Magnetization steps of spins 1 on a strip of 6 edge-sharing triangles

All 8 sites have spin s = 1. H = Σ J Sᵢ·Sⱼ over 13 bonds:
J = 1 on 1–2, 1–3, 2–3, 2–4, 3–4, 3–5, 4–5, 4–6, 5–6, 5–7, 6–7, 6–8, 7–8
Bound the lowest energy E(S) of each total spin. With M the total Sᶻ, which M are provably the ground state's in H − hM?

Bounds on E(S) are rounded outwards (lower ones down, upper ones up), and the largest ε is rounded up. Gaps, steps and percentages come from the printed numbers.

The polarized state has E(8) = 13×1 = 13. A magnon Σ uᵢS⁻ᵢ lowers this by ε if εuᵢ = Σⱼ J sⱼ(uᵢ − uⱼ). Here Σⱼ J sⱼ is 2 on {1,8}, 3 on {2,7} and 4 on {3,4,5,6}, which leads to ε(ε − 4)(ε² − 8ε + 13)(ε⁴ − 14ε³ + 67ε² − 122ε + 58) = 0. The largest ε is the top root of ε² − 8ε + 13, just under 5.7321. With each spin split into 2s spins 1/2, magnons are bosons whose hard cores and SᶻSᶻ repulsion (J > 0) only raise the energy, so E(8 − k) ≥ 13 − 5.7321k, and ε is the saturation field.

For S = 4, split H − 3M into solvable pieces, whose minima add up to a lower bound. S(A) sums the spins on the sites A, and a ⊗ b → c gives the sizes of two spins and of their sum. M′ is a piece's own M:
  0.5 S₁·S₂ − M′ is least at 1 ⊗ 1 → 1: 0.5×(−1) − 1×1 = −1.5; likewise S₇·S₈
  0.5 S₂·S₄ − 0.5M′ is least at 1 ⊗ 1 → 0: 0.5×(−2) − 0.5×0 = −1; likewise S₅·S₇
  0.5 S₃·S(1,5) − M′ is least at 1 ⊗ 2 → 1: 0.5×(−3) − 1×1 = −2.5; likewise S₆·S(4,8)
  0.25 S(1,2,3)² − M′ is least at spin 1: 0.25×2 − 1×1 = −0.5; likewise S(6,7,8)²
  0.25 S(2,3,4)² − 0.5M′ is least at spin 0: 0.25×0 − 0.5×0 = 0; likewise S(5,6,7)²
  0.25 S(3,4,5)² − 0.5M′ is least at spin 0: 0.25×0 − 0.5×0 = 0; likewise S(4,5,6)²
Bonds in several pieces get their full J: 2×0.5 = 1 on 1–2, 1–3, 2–3, 2–4, 3–4, 3–5, 4–5 (and bonds equivalent by symmetry). The pieces' fields total 3×1 = 3 on 1, 8; 2×1 + 2×0.5 = 3 on 2, 3, 6, 7; 1 + 4×0.5 = 3 on 4, 5. Subtract the squares' s(s+1) terms, 9. The sum is −2×1.5 − 2×1 − 2×2.5 − 2×0.5 − 9 = −20, so at M = S, E(S) ≥ −20 + 3S.

A moment bound minimizes ⟨H⟩ requiring only ⟨O†O⟩ ≥ 0 for spin polynomials O of a given degree (at degree 3, scalars and vectors on connected sites), and that S² acts as S(S+1) in the moments used. From degree 2 it also uses two facts about a sector's lowest state: ⟨[H, Sᵢ·Sⱼ×Sₖ]⟩ = 0, and ⟨[O, [H, O]]⟩ ≥ 0 for O = Σ c Sᵢ·Sⱼ. At S = 4 the sizes are 16 (<0.1 s), 230 (0.2 s) and 1037 (1 s) moments. Certified bounds on E(S), with the pieces retuned for each S:
S | multiplets | magnons ≥ | pieces ≥ | degree 1 ≥ | degree 2 ≥ | degree 3 ≥ | trial ≤
7 | 7 | 7.267 | 6.500 | 1.479 | 7.166 | 7.267 | 7.268
6 | 28 | 1.535 | 0.500 | −2.938 | 2.226 | 2.363 | 2.370
5 | 76 | −4.197 | −4.167 | −6.602 | −1.872 | −1.716 | −1.688
4 | 154 | −9.929 | −8.000 | −9.550 | −5.183 | −5.097 | −5.082
3 | 238 | −15.661 | −11.000 | −11.827 | −7.673 | −7.474 | −7.375
2 | 280 | −21.393 | −13.000 | −13.454 | −9.474 | −9.281 | −9.211
1 | 232 | −27.125 | −14.450 | −14.422 | −10.633 | −10.417 | −10.317
0 | 91 | −32.857 | −15.000 | −14.492 | −11.117 | −10.989 | −10.981

Relative to the spectrum's width, about 13 + 10.981 = 23.981, the worst gaps to the trial energies are 91% for magnons (at S = 0), 17% for pieces (at S = 1), 24% for degree 1 (at S = 7), 1.3% for degree 2 (at S = 1) and 0.42% for degree 3 (at S = 1).

M = S is lowest wherever its trial energy − hS is below the lower bound − hS′ of every other spin S′. That proves these steps below saturation:
  M = 0 between h = 0 and −10.417 + 10.981 = 0.564
  M = 1 between h = −10.317 + 10.989 = 0.672 and −9.281 + 10.317 = 1.036
  M = 2 between h = −9.211 + 10.417 = 1.206 and −7.474 + 9.211 = 1.737
  M = 3 between h = −7.375 + 9.281 = 1.906 and −5.097 + 7.375 = 2.278
  M = 4 between h = −5.082 + 7.474 = 2.392 and −1.716 + 5.082 = 3.366
  M = 5 between h = −1.688 + 5.097 = 3.409 and 2.363 + 1.688 = 4.051
  M = 6 between h = 2.37 + 1.716 = 4.086 and 7.267 − 2.37 = 4.897
  M = 7 between h = 7.268 − 2.363 = 4.905 and 13 − 7.268 = 5.732
The widest of these, at 1/2 of the full M, spans 17% of the saturation field.